Ten impenetrable particles of unequal masses

Point particles of masses 2, 3, 6, 2, 3, 2, 2, 3, 6 and 6 keep that order in a hard box of length 1. H = −Σ(1/mᵢ)∂ᵢ², and ψ vanishes at every contact, so this is a billiard in a 10-simplex. Bound its ground energy E, in units of π².

Bounds are rounded outwards (lower ones down, upper ones up). Percentages come from the printed bounds.

Equal masses m are free fermions with E = 385/m, and adding mass lowers E, so 385/6 ≤ E ≤ 385/2.

Let s₀, …, s₁₀ be the gaps. Their product φ is positive, and its local energy Hφ/φ, whose minimum is a lower bound (Barta), is 1/(s₀s₁) + 2/(3s₁s₂) + 1/(3s₂s₃) + 1/(s₃s₄) + 2/(3s₄s₅) + 1/(s₅s₆) + 1/(s₆s₇) + 2/(3s₇s₈) + 1/(3s₈s₉) + 1/(3s₉s₁₀). Apply AM–GM with the weights (8, 5, 3, 7, 4, 6, 6, 5, 3, 6)/53. The resulting monomial is least at s = (8, 13, 8, 10, 11, 10, 12, 11, 8, 9, 6)/106, so π²E ≥ 8×53³/(6⁶·8²⁴·9⁹·10²⁰·11²²·12²⁸·13¹³·14⁷·15¹⁰·16⁸·18⁶·36⁶)^(1/53), or E ≥ 78.74.

Dropping the kinetic energy of every (k + 1)-th particle turns it into a wall that may stand anywhere. A block between walls costs e/length², and by Hölder the blocks together cost at least (Σ∛e)³. Unequal blocks are triangles and tetrahedra, certified by finite elements. Their e and all cube roots are rounded down.

k | frozen particles | blocks' masses and e | cost
1 | 1, 3, 5, 7, 9 | (3) 1/3; (2) 1/2; (2) 1/2; (3) 1/3; (6) 1/6 | (0.693 + 0.793 + 0.793 + 0.693 + 0.550)³ ≥ 43.68
1 | 2, 4, 6, 8, 10 | (2) 1/2; (6) 1/6; (3) 1/3; (2) 1/2; (6) 1/6 | (0.793 + 0.550 + 0.693 + 0.793 + 0.550)³ ≥ 38.58
2 | 1, 4, 7, 10 | (3, 6) 1.214; (3, 2) 2.062; (3, 6) 1.214 | (1.066 + 1.272 + 1.066)³ ≥ 39.44
2 | 2, 5, 8 | (2) 1/2; (6, 2) 1.555; (2, 2) 5/2; (6, 6) 5/6 | (0.793 + 1.158 + 1.357 + 0.941)³ ≥ 76.71
2 | 3, 6, 9 | (2, 3) 2.062; (2, 3) 2.062; (2, 3) 2.062; (6) 1/6 | (1.272 + 1.272 + 1.272 + 0.550)³ ≥ 83.22
3 | 1, 5, 9 | (3, 6, 2) 4.622; (2, 2, 3) 6.125; (6) 1/6 | (1.665 + 1.829 + 0.550)³ ≥ 66.13
3 | 2, 6, 10 | (2) 1/2; (6, 2, 3) 4.358; (2, 3, 6) 4.415 | (0.793 + 1.633 + 1.640)³ ≥ 67.22
3 | 3, 7 | (2, 3) 2.062; (2, 3, 2) 6.265; (3, 6, 6) 3.054 | (1.272 + 1.843 + 1.450)³ ≥ 95.13
3 | 4, 8 | (2, 3, 6) 4.415; (3, 2, 2) 6.125; (6, 6) 5/6 | (1.640 + 1.829 + 0.941)³ ≥ 85.76

Each particle moves in k of its k + 1 rows, so E ≥ 43.68 + 38.58 ≥ 82.26, E ≥ (39.44 + 76.71 + 83.22)/2 ≥ 99.68 and E ≥ (66.13 + 67.22 + 95.13 + 85.76)/3 ≥ 104.7. From above, try Πsᵃ, with a power a for each gap.

gap | adjacent Σ1/m | a | Σ(1/m)/(2a − 1) | mean s
s₀ | 1/2 | 5/4 | 1/3 | 3.5/41.5 = 0.084
s₁ | 1/2 + 1/3 = 5/6 | 3/2 | 5/12 | 4/41.5 = 0.096
s₂ | 1/3 + 1/6 = 1/2 | 5/4 | 1/3 | 3.5/41.5 = 0.084
s₃ | 1/6 + 1/2 = 2/3 | 3/2 | 1/3 | 4/41.5 = 0.096
s₄ | 1/2 + 1/3 = 5/6 | 3/2 | 5/12 | 4/41.5 = 0.096
s₅ | 1/3 + 1/2 = 5/6 | 3/2 | 5/12 | 4/41.5 = 0.096
s₆ | 1/2 + 1/2 = 1 | 7/4 | 2/5 | 4.5/41.5 = 0.108
s₇ | 1/2 + 1/3 = 5/6 | 3/2 | 5/12 | 4/41.5 = 0.096
s₈ | 1/3 + 1/6 = 1/2 | 5/4 | 1/3 | 3.5/41.5 = 0.084
s₉ | 1/6 + 1/6 = 1/3 | 5/4 | 2/9 | 3.5/41.5 = 0.084
s₁₀ | 1/6 | 1 | 1/6 | 3/41.5 = 0.072

With Σ(2a + 1) = 41.5 and the fourth column's sum, Dirichlet's integral gives π²E ≤ 40.5×39.5×(341/90)/4. A polynomial factor improves on it:

degree | terms | E ≤ | excess over 104.7 | time
0 | 1 | 153.6 | 47% | 5 ms
1 | 11 | 151.1 | 44% | 5 ms
2 | 66 | 140.3 | 34% | 10 ms
3 | 286 | 137.1 | 31% | 0.1 s

So 104.7 ≤ E ≤ 137.1, where the lower bound is that of k = 3. The last trial state has the mean gaps (0.084, 0.100, 0.085, 0.095, 0.101, 0.102, 0.109, 0.101, 0.085, 0.076, 0.062).